# Second-order perturbation theory made rigorous with dressed annihilators: one C–C π bond and one C–H σ bond of vinylcyclopropane

Vinylcyclopropane (C₅H₈, SMILES C=CC1CC1, with its heavy atoms numbered from the left). Bond lengths in Å: C1–C2 1.32; C1–H7 1.08. We keep 4 electrons in 4 localized RHF/6-31G orbitals, and freeze the other 34. Filled in the mean field: 1 = σ(C1–H7), 2 = π(C1–C2). Empty: 3 = π*(C1–C2), 4 = σ*(C1–H7).

H = Σ h_pq E_pq + ½ Σ (pq|rs) (E_pq E_rs − δ_qr E_ps), where E_pq = a†_p↑ a_q↑ + a†_p↓ a_q↓. It is defined by these rounded integrals, in units of 5 millihartree, with h_pq = h_qp and (pq|rs) = (qp|rs) = (rs|pq). Any others are zero.
h11 = −417, h22 = −310, h33 = −251, h44 = −236, h14 = −28, h23 = −40
(11|11) = 138, (11|22) = 75, (11|33) = 77, (11|44) = 129, (22|22) = 90, (22|33) = 92, (22|44) = 75, (33|33) = 100, (33|44) = 78, (44|44) = 130
(12|12) = 4, (13|13) = 5, (14|14) = 32, (23|23) = 27, (24|24) = 3, (34|34) = 3
(11|23) = 22, (22|14) = 15, (22|23) = 1, (33|14) = 17, (33|23) = −3, (44|14) = −2, (44|23) = 21
(12|13) = 4, (12|24) = 3, (12|34) = 3, (13|24) = 3, (13|34) = 4, (14|23) = 7, (24|34) = 3

Proved bounds are rounded outwards, and the gaps between them come from the printed numbers. Means, estimates and other approximate numbers below are rounded one at a time, so a list of them can miss its exact total in the last digit, and one that shows as zero may just be small.

The aim is to bound the lowest energy E of 4 electrons from below. The plan, which follows Hastings, is to square operators that annihilate the ground state to first order in the repulsion. Write E12 for E_pq with p = 1 and q = 2, n1 = E11, T12 = E12 + E21, a1 = a_1↑ and |A|² = A†A.

## Normal order about the mean field

The mean-field determinant Φ = |2200⟩ has the energy −934, which is worked out below. Let i and j run over its filled orbitals and a and b over its empty ones, and count holes and excited electrons by x1 = 2 − n1, x2 = 2 − n2, x3 = n3 and x4 = n4. Then
H = −934 + F + V + V† + W,
where V = ½ Σ (ia|jb) E_ai E_bj excites two electrons:
V = 2.5 E31² + 3 E31E42 + 16 E41² + 7 E41E32 + 13.5 E32² + 1.5 E42²
W is the rest of the repulsion, written with operators X_pq (p ≤ q) that give zero on Φ: the de-excitations E_ia, the T_ij and T_ab, and δn_p, which is n_p less its value in Φ. It is Σ (pq|rs) X_pq† X_rs, with a factor ½ on each term in which neither X is a de-excitation. That leaves a one-electron operator F. It is the Fock operator, measured from Φ,
133 x1 + 74 x2 + 55 x3 + 137 x4 − T14 + T23
less the self-repulsion that W gives to a single hole or excited electron, which is ½ Σ_k (ik|kj) or ½ Σ_c (ac|cb), summed over the orbitals on its own side:
F = 62 x1 + 27 x2 + 3.5 x3 + 70.5 x4 − T14 + T23

## A trial state

H is small enough to diagonalize numerically, so we use the ground state and its energy to choose a short trial state, allowing up to seven configurations and 26 determinants in all. For an upper bound, mix these configurations, where |2200⟩ means a†_1↑ a†_1↓ a†_2↑ a†_2↓ acting on the vacuum, and so on:
φ1 = |2200⟩
φ2 = |2020⟩
φ3 = |0202⟩
φ4 = |↑↓↑↓⟩ − |↑↓↓↑⟩ − |↓↑↑↓⟩ + |↓↑↓↑⟩
φ5 = |0022⟩
φ6 = |0220⟩
The determinant |2200⟩ has the energy −2·417 − 2·310 + 138 + 90 + 4·75 − 2·4 = −934. By the Slater–Condon rules, the lower triangle of ⟨φi|H + 934|φj⟩ is
φ1: 0
φ2: 27, 134
φ3: 32, 0, 356
φ4: −20, −2, −2, 878
φ5: 0, 32, 27, −20, 496
φ6: 5, 4, 3, 6, 3, 316
Take ψ = 100 φ1 − 19 φ2 − 9 φ3 + 2 φ4 + 2 φ5 − φ6. Then ⟨ψ|H + 934|ψ⟩ = −89348 and ⟨ψ|ψ⟩ = 10463, so E ≤ −934 − 89348/10463 ≤ −942.53.

For comparison, second-order perturbation theory lowers the energy by Σ (ia|jb)(2 (ia|jb) − (ib|ja))/(ε_a + ε_b − ε_i − ε_j). With the diagonal of the Fock matrix as ε, and one term for each set of orbitals, that is 25/376 + 148/399 + 1024/540 + 729/258 + 9/422 ≈ 5.18. It is an estimate, and not a bound in either direction.

## Dropping the rest of the repulsion

W gives zero on Φ, so dropping it costs nothing at first order. But it has to be nonnegative, and the factor ½, or the rounding of the integrals, can spoil that. Here |E13|² has the coefficient 5, T34² has 1.5 and each of their cross terms 4, whose square is more than the product. Add a little of some |X|², and pay for that out of F, using |E_ia|² ≤ x_i + x_a, δn_p² ≤ 2 x_p, and T_pq² ≤ 2 x_p + 2 x_q for two filled or two empty orbitals. Where W has some to spare, it can give to F instead, because an integer q has q² ≥ ±q. We tune these amounts numerically for the best bound, together with the weights of the squares in the next section.

Since the δn add up to zero, δn4 can be eliminated, and an exact Cholesky factorization of the coefficients then shows that
W + 1.5 δn3² + 1.5 δn4² + 1.5 T12² + 3.4|E13|² + 13|E14|² + 2.5|E24|² + 2 T34² − 5.8 δn1² − 3.1 δn2² ≥ 0.
The terms after W are at most 13.6 x1 + 2.4 x2 + 10.4 x3 + 22.5 x4, which comes out of F.

## Dressing the annihilators

To first order the ground state is (1 − ½ Σ t_iajb E_ai E_bj) Φ, for some amplitudes t. To that order it is annihilated by a_a + θ_a and by a_i† + θ_i, where
θ_a = Σ t_iajb a_i E_bj (summed over i, j, b) and θ_i = −Σ t_iajb a_a† E_bj (summed over a, j, b).
Square each of these with a weight w_p, and add its partner w_p |θ_p†|², and the same for spin down. The squares contain w_p x_p, which comes out of F. Their cross terms add up to exactly V + V† if
t_iajb = (ia|jb)/(w_i + w_a + w_j + w_b).
What remains is the anticommutator w_p (θ†θ + θθ†), in which the partner has cancelled the terms with six fermion operators. To bound it, expand θ = Σ c_m m, where each m is a different product of three operators that create holes or excited electrons. Each m†m + mm† is at most 1. If m and m′ have no factor in common, m† anticommutes with m′. If they share one or two factors, their cross terms are at most ½ |c c′| or |c c′| times the number of holes and excited electrons in the spin orbitals that they don't share.

The constants add up to the second-order formula with w_a in place of ε_a and −w_i in place of ε_i, so the weights should be as large as F allows. Its coefficients of x, after paying for W, are (48.4, 24.6, −6.9, 48). There are as many holes as excited electrons, so a chemical potential can move any amount from one side to the other. Only the sums w_i + w_a matter, and the tightest limit is about w2 + w3 ≤ 17.7. It can be worth exceeding a limit, but then the leftover one-electron operator goes negative, and that is paid for below. To avoid that, some must also be kept back for the cross terms, and a term b T_pq between two filled or two empty orbitals needs the amounts kept back from them to have a product of about b² or more. We alternate between tuning and adjusting what is kept back for the cross terms, and stop after three adjustments. Tuning the weights numerically, together with the changes to W, gives
w1 = 31, w2 = 7, w3 = 7, w4 = 53
The second-order formula then gives 25/76 + 148/98 + 1024/168 + 729/28 + 9/120 ≈ 34.05.
With Σ for the sum over the two spins, and rounding up,
θ1 = −(5/76) a3†E31 − (3/98) a3†E42 − (32/168) a4†E41 − (7/98) a4†E32
31 Σ (θ1†θ1 + θ1θ1†) ≤ 3 + 0.57 x1 + 0.7 x2 + 1.12 x3 + 1.07 x4
θ2 = −(7/98) a3†E41 − (27/28) a3†E32 − (3/98) a4†E31 − (3/120) a4†E42
7 Σ (θ2†θ2 + θ2θ2†) ≤ 13.14 + 0.53 x1 + 0.5 x2 + 0.69 x3 + 0.7 x4
θ3 = (5/76) a1E31 + (3/98) a1E42 + (7/98) a2E41 + (27/28) a2E32
7 Σ (θ3†θ3 + θ3θ3†) ≤ 13.19 + x1 + 0.99 x2 + 0.52 x3 + 0.55 x4
θ4 = (32/168) a1E41 + (7/98) a1E32 + (3/98) a2E31 + (3/120) a2E42
53 Σ (θ4†θ4 + θ4θ4†) ≤ 4.73 + 1.26 x1 + 1.34 x2 + 1.04 x3 + 0.82 x4

Subtracting all this leaves the one-electron operator
14.04 x1 + 14.07 x2 − 17.27 x3 − 8.14 x4 − T14 + T23
It is zero in Φ. Filling the lowest eigenvectors of its matrix, with their eigenvalues bounded in exact arithmetic, shows that it is never below −7.31. Hence
E ≥ −934 − 3 − 13.14 − 13.19 − 4.73 − 7.31 = −975.37

The lower bound is at most 32.84 below the upper bound. Evaluating each nonnegative part in ψ shows where that slack lies.

| part | slack |
| --- | --- |
| the squares of the dressed operators | 18.97 |
| their partners | 1.00 |
| the bounds on the anticommutators | 0.69 |
| the dropped W, and the bounds on the terms added to it | 4.99 |
| the leftover one-electron operator | 7.19 |

We also tried keeping parts of |E14|² and |E23|² back from W and dressing them too, but that raised the bound by only about 2.6, so we stay with the simpler proof. For such a try we roughly estimate each de-excitation's gain, and take up to four, in the order of their orbitals, from those whose estimates are over 8% of the largest.

## Result

So −975.37 ≤ E ≤ −942.53 is proved for this Hamiltonian. The window is 32.84 wide (about 164 millihartree), against the 8.53 by which the upper bound lies below the mean-field determinant. Diagonalizing in floating point gives E ≈ −942.63, which isn't part of the proof.

# The same method for 6 electrons in 5 orbitals of ZnH₂F₂²⁻

ZnH₂F₂²⁻, tetrahedral at the metal. Its heavy atoms lie in the xz plane. Bond lengths in Å: Zn–H2 1.58. We keep 6 electrons in 5 localized RHF/def2-SVP orbitals, and freeze the other 46. Filled in the mean field: 1 = p(F5), 2 = py(F5), 3 = σ(Zn–H2). Empty: 4 = sp(Zn), 5 = σ*(Zn–H2). Only the repulsion integrals that round to at least 10 millihartree in size are kept, and the mean field of the others is included in h.

H = Σ h_pq E_pq + ½ Σ (pq|rs) (E_pq E_rs − δ_qr E_ps), where E_pq = a†_p↑ a_q↑ + a†_p↓ a_q↓. It is defined by these rounded integrals, in millihartree, with h_pq = h_qp and (pq|rs) = (qp|rs) = (rs|pq). Any others are zero.
h11 = −2809, h22 = −2820, h33 = −1296, h44 = −925, h55 = −733, h13 = −27, h14 = 203, h15 = 64, h23 = −16, h25 = 128, h34 = −54, h35 = 46, h45 = −163
(11|11) = 818, (11|22) = 757, (11|33) = 195, (11|44) = 329, (11|55) = 239, (22|22) = 862, (22|33) = 190, (22|44) = 319, (22|55) = 234, (33|33) = 527, (33|44) = 238, (33|55) = 467, (44|44) = 356, (44|55) = 275, (55|55) = 461
(12|12) = 41, (14|14) = 26, (34|34) = 10, (35|35) = 104, (45|45) = 22
(11|14) = −78, (11|15) = −32, (11|25) = −46, (11|34) = 14, (11|35) = 19, (11|45) = 20, (22|14) = −73, (22|15) = −30, (22|25) = −57, (22|34) = 13, (22|35) = 18, (22|45) = 19, (33|14) = 11, (33|15) = 14, (33|25) = 11, (33|35) = −119, (44|14) = 13, (44|34) = 12, (44|35) = 18, (44|45) = 11, (55|14) = 11, (55|15) = 12, (55|35) = −98
(14|25) = 10, (34|45) = 10, (35|45) = 13

The aim is to bound the lowest energy E of 6 electrons from below.

## Normal order about the mean field

The mean-field determinant Φ = |22200⟩ has the energy −7157, which is worked out below. Let i and j run over its filled orbitals and a and b over its empty ones, and count holes and excited electrons by x1 = 2 − n1, x2 = 2 − n2, x3 = 2 − n3, x4 = n4 and x5 = n5. Then
H = −7157 + F + V + V† + W,
where V = ½ Σ (ia|jb) E_ai E_bj excites two electrons:
V = 13 E41² + 10 E41E52 + 5 E43² + 52 E53²
W is the rest of the repulsion, written with operators X_pq (p ≤ q) that give zero on Φ: the de-excitations E_ia, the T_ij and T_ab, and δn_p, which is n_p less its value in Φ. That leaves a one-electron operator F. It is the Fock operator, measured from Φ,
128 x1 + 105 x2 − x3 + 811 x4 + 1043 x5 − 27 T13 + T14 − 16 T23 + T25 + T35 − 85 T45
less the self-repulsion that W gives to a single hole or excited electron, which is ½ Σ_k (ik|kj) or ½ Σ_c (ac|cb), summed over the orbitals on its own side:
F = −301.5 x1 − 346.5 x2 − 264.5 x3 + 622 x4 + 801.5 x5 − 27 T13 + T14 − 16 T23 + T25 + T35 − 90.5 T45

## A trial state

H is small enough to diagonalize numerically, so we use the ground state and its energy to choose a short trial state, allowing up to seven configurations and 26 determinants in all. For an upper bound, mix these configurations, where |22200⟩ means a†_1↑ a†_1↓ a†_2↑ a†_2↓ a†_3↑ a†_3↓ acting on the vacuum, and so on:
φ1 = |22200⟩
φ2 = |22002⟩
φ3 = |02220⟩
The determinant |22200⟩ has the energy −2·2809 − 2·2820 − 2·1296 + 818 + 862 + 527 + 4·757 + 4·195 + 4·190 − 2·41 = −7157. By the Slater–Condon rules, the lower triangle of ⟨φi|H + 7157|φj⟩ is
φ1: 0
φ2: 104, 1412
φ3: 26, 0, 1788
Take ψ = 50 φ1 − 4 φ2 − φ3. Then ⟨ψ|H + 7157|ψ⟩ = −19820 and ⟨ψ|ψ⟩ = 2517, so E ≤ −7157 − 19820/2517 ≤ −7164.8.

For comparison, second-order perturbation theory lowers the energy by Σ (ia|jb)(2 (ia|jb) − (ib|ja))/(ε_a + ε_b − ε_i − ε_j). With the diagonal of the Fock matrix as ε, and one term for each set of orbitals, that is 676/1878 + 400/2087 + 100/1620 + 10816/2084 ≈ 5.8.

## Dropping the rest of the repulsion

W gives zero on Φ, so dropping it costs nothing at first order. But it has to be nonnegative, and the factor ½, or the rounding of the integrals, can spoil that. Here δn2² has the coefficient 431, |E25|² has 0 and each of their cross terms −57, whose square is more than the product. Add a little of some |X|², and pay for that out of F, using |E_ia|² ≤ x_i + x_a, δn_p² ≤ 2 x_p, and T_pq² ≤ 2 x_p + 2 x_q for two filled or two empty orbitals. Where W has some to spare, it can give to F instead, because an integer q has q² ≥ ±q.

Since the δn add up to zero, δn5 can be eliminated, and an exact Cholesky factorization of the coefficients then shows that
W + 27|E14|² + 31|E15|² + 35|E25|² + 17|E34|² + 26|E35|² + 2 T45² − 30 δn1² − 44 δn2² − 11 δn3² − 2 δn5² ≥ 0.
The terms after W are at most 28 x1 − 9 x2 + 32 x3 + 48 x4 + 94 x5, which comes out of F.

## Dressing the annihilators

The constants add up to the second-order formula with w_a in place of ε_a and −w_i in place of ε_i, so the weights should be as large as F allows. Its coefficients of x, after paying for W, are (−329.5, −337.5, −296.5, 574, 707.5). Only the sums w_i + w_a matter, and the tightest limit is about w2 + w4 ≤ 236.5. It can be worth exceeding a limit, but then the leftover one-electron operator goes negative, and that is paid for below. Tuning the weights numerically, together with the changes to W, gives
w1 = 65, w2 = 35, w3 = 103, w4 = 35, w5 = 203
The second-order formula then gives 676/200 + 400/338 + 100/276 + 10816/612 ≈ 22.6.
With Σ for the sum over the two spins, and rounding up,
θ1 = −(26/200) a4†E41 − (10/338) a4†E52
65 Σ (θ1†θ1 + θ1θ1†) ≤ 2.5 + 0.3 x1 + 0.4 x2 + 0.3 x4 + 0.4 x5
θ2 = −(10/338) a5†E41
35 Σ (θ2†θ2 + θ2θ2†) ≤ 0.2 + 0.1 x1 + 0.1 x4
θ3 = −(10/276) a4†E43 − (104/612) a5†E53
103 Σ (θ3†θ3 + θ3θ3†) ≤ 6.3 + 0.7 x4 + 0.7 x5
θ4 = (26/200) a1E41 + (10/338) a1E52 + (10/276) a3E43
35 Σ (θ4†θ4 + θ4θ4†) ≤ 1.4 + 0.3 x1 + 0.2 x2 + 0.2 x3 + 0.2 x4 + 0.2 x5
θ5 = (10/338) a2E41 + (104/612) a3E53
203 Σ (θ5†θ5 + θ5θ5†) ≤ 12.5 + 0.2 x1 + 0.2 x4

Subtracting all this leaves the one-electron operator
−395.4 x1 − 373.1 x2 − 399.7 x3 + 537.5 x4 + 503.2 x5 − 27 T13 + T14 − 16 T23 + T25 + T35 − 90.5 T45
It is zero in Φ. Filling the lowest eigenvectors of its matrix, with their eigenvalues bounded in exact arithmetic, shows that it is never below −0.1. Hence
E ≥ −7157 − 2.5 − 0.2 − 6.3 − 1.4 − 12.5 − 0.1 = −7180

The lower bound is at most 15.2 below the upper bound.

| part | slack |
| --- | --- |
| the squares of the dressed operators | 8.9 |
| their partners | 0.1 |
| the bounds on the anticommutators | 0.3 |
| the dropped W, and the bounds on the terms added to it | 4.3 |
| the leftover one-electron operator | 1.5 |
| rounding of the total and of the rows above | 0.1 |

We also tried keeping parts of |E14|² and |E35|² back from W and dressing them too, but tuning showed that little or nothing is worth keeping, so we stay with the simpler proof.

## Result

So −7180.0 ≤ E ≤ −7164.8 is proved for this Hamiltonian. The window is 15.2 millihartree wide, against the 7.8 by which the upper bound lies below the mean-field determinant. Diagonalizing in floating point gives E ≈ −7165.3, which isn't part of the proof.

# The same method for 6 electrons in 5 orbitals of the anion C[N-]CN

The anion C₂H₇N₂⁻ (SMILES C[N-]CN, with its heavy atoms numbered from the left). Bond lengths in Å: C3–N4 1.55; N4–H10 1.02. We keep 6 electrons in 5 localized RHF/6-31G orbitals, and freeze the other 28. Filled in the mean field: 1 = σ(N4–H10), 2 = σ(C3–N4), 3 = sp(N4). Empty: 4 = σ*(C3–N4), 5 = σ*(N4–H10). Only the repulsion integrals that round to at least 10 millihartree in size are kept, and the mean field of the others is included in h.

H = Σ h_pq E_pq + ½ Σ (pq|rs) (E_pq E_rs − δ_qr E_ps), where E_pq = a†_p↑ a_q↑ + a†_p↓ a_q↓. It is defined by these rounded integrals, in units of 5 millihartree, with h_pq = h_qp and (pq|rs) = (qp|rs) = (rs|pq). Any others are zero.
h11 = −645, h22 = −627, h33 = −595, h44 = −400, h55 = −445, h12 = −45, h13 = −27, h14 = 2, h15 = −101, h23 = −26, h24 = 106, h25 = −3, h34 = 2, h35 = −4, h45 = −6
(11|11) = 148, (11|22) = 95, (11|33) = 102, (11|44) = 83, (11|55) = 134, (22|22) = 141, (22|33) = 102, (22|44) = 122, (22|55) = 92, (33|33) = 145, (33|44) = 89, (33|55) = 100, (44|44) = 121, (44|55) = 80, (55|55) = 132
(12|12) = 5, (13|13) = 7, (14|14) = 4, (15|15) = 35, (23|23) = 7, (24|24) = 31, (25|25) = 4, (34|34) = 5, (35|35) = 6, (45|45) = 3
(11|12) = 7, (11|13) = 3, (11|15) = 8, (11|23) = −3, (11|24) = −23, (11|25) = 5, (11|34) = 4, (11|35) = 7, (22|12) = 6, (22|13) = −2, (22|14) = −5, (22|15) = 23, (22|23) = 4, (22|24) = −12, (22|34) = −6, (22|35) = −5, (33|13) = 7, (33|14) = 3, (33|15) = 28, (33|23) = 7, (33|24) = −28, (33|25) = −4, (33|45) = 6, (44|12) = 3, (44|14) = −4, (44|15) = 19, (44|23) = 2, (44|34) = −5, (44|35) = −3, (55|12) = 5, (55|13) = 2, (55|15) = 3, (55|24) = −23, (55|25) = 4, (55|34) = 2, (55|35) = 5
(12|14) = −4, (12|15) = 2, (12|24) = −3, (12|25) = 4, (12|45) = −3, (13|15) = 3, (13|35) = 5, (14|25) = −3, (14|45) = 3, (15|24) = −11, (15|35) = −2, (15|45) = 2, (23|24) = −3, (23|25) = −2, (23|34) = −5, (23|35) = −2, (25|45) = −3, (34|35) = 2

The aim is to bound the lowest energy E of 6 electrons from below.

## Normal order about the mean field

The mean-field determinant Φ = |22200⟩ has the energy −2142, which is worked out below. Let i and j run over its filled orbitals and a and b over its empty ones, and count holes and excited electrons by x1 = 2 − n1, x2 = 2 − n2, x3 = 2 − n3, x4 = n4 and x5 = n5. Then
H = −2142 + F + V + V† + W,
where V = ½ Σ (ia|jb) E_ai E_bj excites two electrons:
V = 2 E41² − 3 E41E52 + 17.5 E51² − 11 E51E42 − 2 E51E53 + 15.5 E42² + 2 E52² + 2.5 E43² + 2 E43E53 + 3 E53²
W is the rest of the repulsion, written with operators X_pq (p ≤ q) that give zero on Φ: the de-excitations E_ia, the T_ij and T_ab, and δn_p, which is n_p less its value in Φ. That leaves a one-electron operator F. It is the Fock operator, measured from Φ,
115 x1 + 104 x2 + 56 x3 + 148 x4 + 162 x5 − 32 T12 − 21 T13 + T14 − 21 T23 + T24 − T25 + T34 − T35 + 4 T45
less the self-repulsion that W gives to a single hole or excited electron, which is ½ Σ_k (ik|kj) or ½ Σ_c (ac|cb), summed over the orbitals on its own side:
F = 35 x1 + 27.5 x2 − 23.5 x3 + 86 x4 + 94.5 x5 − 25.5 T12 − 16 T13 + T14 − 15.5 T23 + T24 − T25 + T34 − T35 + 4 T45

## A trial state

H is small enough to diagonalize numerically, so we use the ground state and its energy to choose a short trial state, allowing up to seven configurations and 26 determinants in all. For an upper bound, mix these configurations, where |↑2↓02⟩ means a†_1↑ a†_2↑ a†_2↓ a†_3↓ a†_5↑ a†_5↓ acting on the vacuum, and so on:
φ1 = |22200⟩
φ2 = |02202⟩
φ3 = |20220⟩
φ4 = |↑↑2↓↓⟩ − 2|↑↓2↑↓⟩ + |↑↓2↓↑⟩ + |↓↑2↑↓⟩ − 2|↓↑2↓↑⟩ + |↓↓2↑↑⟩
φ5 = |22002⟩
φ6 = |↑2↓02⟩ − |↓2↑02⟩
φ7 = |00222⟩
The determinant |22200⟩ has the energy −2·645 − 2·627 − 2·595 + 148 + 141 + 145 + 4·95 + 4·102 + 4·102 − 2·5 − 2·7 − 2·7 = −2142. By the Slater–Condon rules, the lower triangle of ⟨φi|H + 2142|φj⟩ is
φ1: 0
φ2: 35, 368
φ3: 31, 0, 340
φ4: −66, −48, −48, 4512
φ5: 6, 7, 0, 0, 325
φ6: 4, −36, 0, 0, −44, 618
φ7: 0, 31, 35, −66, 0, 0, 708
Take ψ = 500 φ1 − 47 φ2 − 44 φ3 + 6 φ4 − 9 φ5 − 6 φ6 + 5 φ7. Then ⟨ψ|H + 2142|ψ⟩ = −1783791 and ⟨ψ|ψ⟩ = 254755, so E ≤ −2142 − 1783791/254755 ≤ −2149.00.

For comparison, second-order perturbation theory lowers the energy by Σ (ia|jb)(2 (ia|jb) − (ib|ja))/(ε_a + ε_b − ε_i − ε_j). With the diagonal of the Fock matrix as ε, and one term for each set of orbitals, that is 16/526 + 388/529 + 1225/554 + 8/495 + 961/504 + 16/532 + 25/408 + 8/422 + 36/436 ≈ 5.09.

## Dropping the rest of the repulsion

W gives zero on Φ, so dropping it costs nothing at first order. But it has to be nonnegative, and the factor ½, or the rounding of the integrals, can spoil that. Here T12² has the coefficient 2.5, |E14|² has 4 and each of their cross terms −4, whose square is more than the product. Add a little of some |X|², and pay for that out of F, using |E_ia|² ≤ x_i + x_a, δn_p² ≤ 2 x_p, and T_pq² ≤ 2 x_p + 2 x_q for two filled or two empty orbitals. Where W has some to spare, it can give to F instead, because an integer q has q² ≥ ±q.

Since the δn add up to zero, δn5 can be eliminated, and an exact Cholesky factorization of the coefficients then shows that
W + 1.4 δn4² + 0.6 δn5² + 1.3 T12² + 0.9 T13² + 3.1|E14|² + 0.7 T23² + 2.1|E24|² + 7.2|E25|² + 8.2|E34|² + 4.5|E35|² + 1.3 T45² − 1.9 δn1² − 3.4 δn2² − 6.3 δn3² ≥ 0.
The terms after W are at most 5.6 x1 + 9.9 x2 + 9.6 x3 + 18.8 x4 + 15.5 x5, which comes out of F.

## Dressing the annihilators

The constants add up to the second-order formula with w_a in place of ε_a and −w_i in place of ε_i, so the weights should be as large as F allows. Its coefficients of x, after paying for W, are (29.4, 17.6, −33.1, 67.2, 79). Only the sums w_i + w_a matter, and the tightest limit is about w3 + w4 ≤ 34.1. It can be worth exceeding a limit, but then the leftover one-electron operator goes negative, and that is paid for below. Tuning the weights numerically, together with the changes to W, gives
w1 = 46, w2 = 41, w3 = 6, w4 = 6, w5 = 15
The second-order formula then gives 16/104 + 388/108 + 1225/122 + 8/82 + 961/94 + 16/112 + 25/24 + 8/33 + 36/42 ≈ 26.39.
With Σ for the sum over the two spins, and rounding up,
θ1 = −(4/104) a4†E41 + (3/108) a4†E52 − (35/122) a5†E51 + (11/108) a5†E42 + (2/82) a5†E53
46 Σ (θ1†θ1 + θ1θ1†) ≤ 9.3 + 1.85 x1 + 2.09 x2 + 0.44 x3 + 2.63 x4 + 2.38 x5
θ2 = (11/108) a4†E51 − (31/94) a4†E42 + (3/108) a5†E41 − (4/112) a5†E52
41 Σ (θ2†θ2 + θ2θ2†) ≤ 10.39 + 1.92 x1 + 1.53 x2 + 2.21 x4 + 2.44 x5
θ3 = −(5/24) a4†E43 − (2/33) a4†E53 + (2/82) a5†E51 − (2/33) a5†E43 − (6/42) a5†E53
6 Σ (θ3†θ3 + θ3θ3†) ≤ 0.87 + 0.03 x1 + 0.03 x3 + 0.47 x4 + 0.47 x5
θ4 = (4/104) a1E41 − (3/108) a1E52 − (11/108) a2E51 + (31/94) a2E42 + (5/24) a3E43 + (2/33) a3E53
6 Σ (θ4†θ4 + θ4θ4†) ≤ 2.09 + 0.44 x1 + 0.77 x2 + 0.51 x3 + 0.31 x4 + 0.36 x5
θ5 = (35/122) a1E51 − (11/108) a1E42 − (2/82) a1E53 − (3/108) a2E41 + (4/112) a2E52 − (2/82) a3E51 + (2/33) a3E43 + (6/42) a3E53
15 Σ (θ5†θ5 + θ5θ5†) ≤ 3.77 + 1.76 x1 + 1.01 x2 + 1.21 x3 + 0.83 x4 + 0.69 x5

Subtracting all this leaves the one-electron operator
−22.6 x1 − 28.8 x2 − 41.29 x3 + 54.75 x4 + 57.66 x5 − 25.5 T12 − 16 T13 + T14 − 15.5 T23 + T24 − T25 + T34 − T35 + 4 T45
It is zero in Φ. Filling the lowest eigenvectors of its matrix, with their eigenvalues bounded in exact arithmetic, shows that it is never below −0.87. Hence
E ≥ −2142 − 9.3 − 10.39 − 0.87 − 2.09 − 3.77 − 0.87 = −2169.29

The lower bound is at most 20.29 below the upper bound.

| part | slack |
| --- | --- |
| the squares of the dressed operators | 14.34 |
| their partners | 0.22 |
| the bounds on the anticommutators | 0.51 |
| the dropped W, and the bounds on the terms added to it | 3.28 |
| the leftover one-electron operator | 1.93 |
| rounding of the total and of the rows above | 0.01 |

We also tried keeping parts of |E15|² and |E24|² back from W and dressing them too, but tuning showed that little or nothing is worth keeping, so we stay with the simpler proof.

## Result

So −2169.29 ≤ E ≤ −2149.00 is proved for this Hamiltonian. The window is 20.29 wide (about 101 millihartree), against the 7 by which the upper bound lies below the mean-field determinant. Diagonalizing in floating point gives E ≈ −2149.32, which isn't part of the proof.